Weighted clusters for the spin-1 Heisenberg model in a field on the anisotropic triangular lattice, J = (0.8, 1), h = 5

Spins 1 sit on the infinite anisotropic triangular lattice. Its 2D cell has one site (A), and A(0,1) is A shifted by (0,1) cells. Each cell's three bonds form two symmetry classes:
class 1, J₁ = 0.8: A–A(0,1), A–A(1,−1) (making a connected net)
class 2, J₂ = 1: A–A(1,0) (making chains)
H = Σ J Sᵢ·Sⱼ − h Σ Sᶻᵢ counts each bond once, with h = 5 and ħ = 1. Bound the ground-state energy per site, e.

Bounds are rounded outwards (lower ones down, upper ones up), and a tiny safety margin can shift even round values. Unless stated otherwise, gaps and percentages come from the printed numbers.

Let c₁, c₂ be the means of ⟨S·S⟩ over each class and m that of ⟨Sᶻ⟩ over the sites. Then e = 1.6 c₁ + c₂ − 5m. Let each bond take the field (25/26)|J| from each end. One bond has S·S = −2, −1, 1 at total spin 0, 1, 2, and its lowest levels there are −1.6, −102/65, −48/65 in class 1; −2, −51/26, −12/13 in class 2. Term by term, e ≥ −2 × 1.6 − 2 = −5.2000.

Any state bounds e from above. These repeat a unit along the given cell vectors, perhaps with commuting or disjoint gates on top, so that interval arithmetic can evaluate them on the infinite lattice.
optimized unit | repeated by | e ≤
three unentangled spins | (1,1) (1,−2) | −2.9025
three spins with 9 commuting gates exp(−iθSᶻSᶻ), one a bond, in local axes | (1,1) (1,−2) | −3.0088
one 10-site and one 2-site cluster | (3,−3) (2,2) | −2.9763
one 10-site and one 2-site cluster joined by four 3-site gates | (3,−3) (2,2) | −3.0129

For Anderson's cluster bound, spread one cell's total couplings, 1.6 for c₁, 1 for c₂ and −5 for m, over the matching terms in a cluster, to make an operator W. Averaged over its symmetry copies, ⟨W⟩ = e in the ground state, so e ≥ λ for its lowest eigenvalue λ. The weights can be tuned, and other terms added with weights that cancel over equivalent places, since neither changes that average. These are five of 24 clusters tried with tuned weights, each the best trade-off of bound and simplicity in its size range, except IV, picked as a weaker contrast:
I, a class-1 bond with two of its eight neighbours: A, A(0,1), A(1,0), A(−1,1)
II, a triangle with two of its nine neighbours: A, A(1,0), A(0,1), A(1,1), A(−1,1)
III, a triangle with four of its nine neighbours: A, A(1,0), A(0,1), A(1,1), A(−1,1), A(−1,0), A(2,0)
IV, A with four of its six neighbours and two further sites: A, A(0,1), A(0,−1), A(1,−1), A(−1,1), A(1,−2), A(−1,2)
V, a triangle with six of its nine neighbours: A, A(1,0), A(0,1), A(1,1), A(−1,1), A(0,2), A(−1,2), A(−1,0), A(2,0)

The table has certified lower bounds on e, with the number of free weights in brackets. The gap is from a row's best bound to the best trial state's energy, relative to that energy's magnitude, 3.0129.
cluster | sites | bonds by class | equal weights | tuned weights | added one- and two-site terms | added three-site terms | gap | seconds
I | 4 | 3+2 | −3.5681 | −3.3293 (2) | −3.3178 (9) | −3.3148 (13) | 10% | 0.4
II | 5 | 4+3 | −3.7065 | −3.2448 (4) | −3.2288 (18) | −3.2144 (46) | 6.7% | 1
III | 7 | 6+5 | −3.4254 | −3.1862 (7) | −3.1733 (43) | −3.1653 (183) | 5.1% | 8
IV | 7 | 8+2 | −4.1429 | −3.3620 (3) | −3.2786 (17) | −3.2705 (55) | 8.5% | 3
V | 9 | 10+6 | −3.5139 | −3.1419 (11) | −3.1238 (75) | not run | 3.7% | 21
On V, tuned weights close 74% of the gap from −3.5139 and added one- and two-site terms 3.6%. The 5 sites of II beat the 7 of IV by 0.0561.

Number the sites of V from 1 to 9. Each row's terms share its weight evenly.
for | terms | equal weight | mean in a ground state of that W | tuned weight
c₁ | 1–3, 2–3 | 0.32 | −0.758 | 0.5692
c₁ | 1–5, 2–4 | 0.32 | 0.166 | 0.3754
c₁ | 3–6, 3–7 | 0.32 | −0.933 | 0.2994
c₁ | 4–6, 5–7 | 0.32 | 0.704 | 0.1771
c₁ | 4–9, 5–8 | 0.32 | 0.769 | 0.1789
c₂ | 1–2 | 1/6 | −0.342 | 0.1944
c₂ | 1–8, 2–9 | 1/3 | 0.395 | 0.1977
c₂ | 3–4, 3–5 | 1/3 | −1.142 | 0.5466
c₂ | 6–7 | 1/6 | 0.853 | 0.0613
m | 1, 2 | −10/9 | 0.619 | −1.4635
m | 3 | −5/9 | −0.633 | −1.4062
m | 4, 5 | −10/9 | 0.796 | −1.2308
m | 6, 7 | −10/9 | 0.936 | −0.5181
m | 8, 9 | −10/9 | 0.966 | −0.3814
Equal weights let m be −0.633 on site 3 but 0.966 on the equivalent site 8. Tuning gives these two terms the weights −1.4 and −0.19, and both means become 0.556 in a mixture of the tuned W's lowest states. For total Sᶻ = 3, 4, 5, 6, 7, W's lowest levels are −3.0512, −3.1224, −3.1418, −3.1385, −3.0914, and no other sector goes below the least of them. With these rounded weights, interval Cholesky factorization proves W ≥ −3.1419, so e ≥ −3.1419.

That optimum still tells apart operators that the lattice makes equivalent. Added terms equalize the sets (a), (b) and (c) in turn, each the best of up to four tried, using twelve of the 64 further free weights.
set | added terms | mean just before its turn | weight
(a) | Sᶻ₁Sᶻ₄, Sᶻ₂Sᶻ₅ | 0.366 | −0.035
(a) | Sᶻ₃Sᶻ₉, Sᶻ₃Sᶻ₈ | 0.526 | 0.061
(a) | Sᶻ₅Sᶻ₆, Sᶻ₄Sᶻ₇ | 0.372 | −0.026
(b) | Sᶻ₁(Sᶻ₃)², Sᶻ₂(Sᶻ₃)² | 0.360 | 0.021
(b) | (Sᶻ₁)²Sᶻ₃, (Sᶻ₂)²Sᶻ₃ | 0.348 | 0.051
(b) | Sᶻ₁(Sᶻ₅)², Sᶻ₂(Sᶻ₄)² | 0.333 | −0.025
(b) | (Sᶻ₂)²Sᶻ₄, (Sᶻ₁)²Sᶻ₅ | 0.331 | −0.035
(b) | Sᶻ₃(Sᶻ₆)², Sᶻ₃(Sᶻ₇)² | 0.335 | 0.032
(b) | (Sᶻ₃)²Sᶻ₆, (Sᶻ₃)²Sᶻ₇ | 0.366 | 0.102
(b) | Sᶻ₄(Sᶻ₆)², Sᶻ₅(Sᶻ₇)² | 0.314 | −0.059
(b) | (Sᶻ₄)²Sᶻ₆, (Sᶻ₅)²Sᶻ₇ | 0.334 | −0.047
(b) | Sᶻ₄(Sᶻ₉)², Sᶻ₅(Sᶻ₈)² | 0.296 | −0.056
(b) | (Sᶻ₅)²Sᶻ₈, (Sᶻ₄)²Sᶻ₉ | 0.357 | 0.016
(c) | Sᶻ₁Sᶻ₆, Sᶻ₂Sᶻ₇ | 0.280 | 0.062
(c) | Sᶻ₆Sᶻ₉, Sᶻ₇Sᶻ₈ | 0.235 | −0.062
The 14 earlier weights are now 0.555, 0.377, 0.325, 0.194, 0.149, 0.206, 0.176, 0.544, 0.074, −1.488, −1.539, −1.045, −0.637, −0.291. With this rounding, W ≥ −3.1325, so e ≥ −3.1325, a gain of 0.0094. With unrounded weights, the three steps bring 52%, 33% and 15% of the gain. The table's −3.1238 comes from a separate certificate, with all 75 free weights tuned to seven decimals.

The best lower bound is the table's entry for V with added one- and two-site terms, whose certificate isn't printed. So −3.1238 ≤ e ≤ −3.0129, which is 0.1104 to 0.2213 below the unentangled state's −2.9025. Diagonalizing 10 sites with periods (4,−2) (1,2) gives an uncertified −3.0070, which the upper bound rules out for the infinite lattice.
uncertified mean | optimum of cluster V | best trial state | difference × coefficient in e
c₁ | −0.0598 | −0.0050 | 0.0877
c₂ | −0.1939 | −0.0811 | 0.1128
m | 0.5668 | 0.5848 | −0.0900
The last column adds up to 0.1105, which differs from cluster V's gap of 0.1109 owing to rounding.

Retuning cluster III, without added terms, at other values of h gives these bounds, beside its uncertified means:
h | e ≥ | c₁ | c₂ | m
2 | −2.1045 | −0.63 | −0.70 | 0.20
3 | −2.3567 | −0.56 | −0.45 | 0.34
4 | −2.7146 | −0.49 | −0.39 | 0.38
6 | −3.7939 | 0.05 | 0.09 | 0.66
7 | −4.5245 | 0.48 | 0.41 | 0.81
9 | −6.4001 | 1.00 | 1.00 | 1.00
Used as a trial state at another h, the original ground state has energy e + (−m)(h − 5), which can't be below that row's bound. Since e ≤ −3.0129, h = 7 gives m ≤ (−4.5245 + 3.0129)/(−2) ≤ 0.756 and h = 3 gives m ≥ (−2.3567 + 3.0129)/2 ≥ 0.328.